Closed-walk bounds for the Kitaev model on a partly bond-decorated star lattice, K = (1, 1)

Spins 1/2, with their three Pauli matrices Γ, sit on the infinite star lattice with an extra site on each bond of one kind. Its 2D cell has twelve sites (A1 to A6, B1 to B6), and A6(0,1) is A6 shifted by (0,1) cells. Each cell's 15 bonds form two symmetry classes:
class 1, K₁ = 1: A1–B1, A1–B2, A2–B3, A2–B6, A3–B2, A3–B4, A4–B1, A4–B4, A5–B3, A5–B5, A6–B5, A6–B6 (making hexagons)
class 2, K₂ = 1: A1–A2, A3–A6(0,1), A4–A5(−1,1) (original bonds, making dimers)
A site uses a different Γ for each of its bonds in H = Σ K ΓᵢΓⱼ. Bound the ground-state energy per site, e, without assuming a flux sector.

Bounds are rounded outwards (lower ones down, upper ones up). Gaps come from the printed bounds.

Kitaev's mapping turns H into free Majorana fermions with conserved bond signs uᵢⱼ = −uⱼᵢ = ±1. For the best signs, e = −⟨|ε|⟩/2, averaged over the eigenvalues ε of Mᵢⱼ = iKuᵢⱼ. Row sums show |ε| ≤ 3. The moments μₙ = ⟨εⁿ⟩ count closed walks, and odd loops cancel against their reverses. Let w₁ be the mean product of iu around these loops, from −1 (π flux) to 1:
w₁: A1–B1–A4–B4–A3–B2, two hexagons a cell
With ΣK² = 3 at A1 and 2 at B1,
  μ₂ = 5/2
  μ₄ = 21/2
  μ₆ = 101/2 + 2w₁
  μ₈ = 517/2 + 24w₁
  μ₁₀ = 2745/2 + 210w₁

Cauchy–Schwarz gives e ≥ −√μ₂/2 ≥ −0.7906. An even polynomial that touches t = |ε| from above at 1 and 5/2 uses more:
  1475 + 2211t² − 272t⁴ + 16t⁶ − 3430t = (t − 1)²(2t − 5)²(59 + 28t + 4t²) ≥ 0.
Averaging gives 3430⟨|ε|⟩ ≤ 9909/2 + 32w₁, which is at most 9973/2, at w₁ = 1. So e ≥ −9973/13720 > −0.7269.

For a trial sector, take u = 1 along each bond as listed, but −1 on A4–A5(−1,1), repeated in every cell. Then w₁ = 1, and this sector has μ₄ = 21/2 and μ₆ = 105/2. Hölder's inequality gives e ≤ −√(μ₂³/μ₄)/2 ≤ −0.6099, and polynomials under |ε| of degree 8, 12, 16, 20 and 60 give −0.6772, −0.7008, −0.7101, −0.7125 and −0.7143. An uncertified band sum is −0.7144.

Any even polynomial above |ε| on [0, 3] bounds e from below once every loop is given its worst flux. A linear program picks one of each degree, and Sturm's theorem checks it. The last two columns describe the uncertified optimum, and unlike the others use that two loops' signs can fix a third's.
degree | loop types | e ≥ | relative gap to −0.7143 | touches at t | w₁
2 | 0 | −0.7906 | 11% | 1.6 | –
4 | 0 | −0.7544 | 5.6% | 1.4, 3.0 | –
6 | 1 | −0.7246 | 1.4% | 1.0, 2.3 | 1
8 | 1 | −0.7211 | 0.95% | 0.9, 2.2, 3.0 | 1
10 | 1 | −0.7162 | 0.27% | 0.8, 1.8, 2.4 | 1
12 | 1 | −0.7156 | 0.18% | 0.8, 1.7, 2.4, 3.0 | 1
14 | 2 | −0.7149 | 0.084% | 0.7, 1.5, 2.1, 2.5 | 1
16 | 2 | −0.7147 | 0.056% | 0.7, 1.4, 2.0, 2.5, 3.0 | 1
18 | 3 | −0.7145 | 0.028% | 0.7, 1.2, 1.8, 2.3, 2.5 | 1
20 | 5 | −0.7145 | 0.028% | 0.7, 1.2, 1.7, 2.2, 2.5, 3.0 | 1

The best lower bound is the table's entry for degree 18, from a separate polynomial that isn't printed. So −0.7145 ≤ e ≤ −0.7143. At degree 20, and using that two loops' signs can fix a third's, w₁ ≤ 0.98 would force e ≥ −0.7142, so over 99% of those hexagons have zero flux.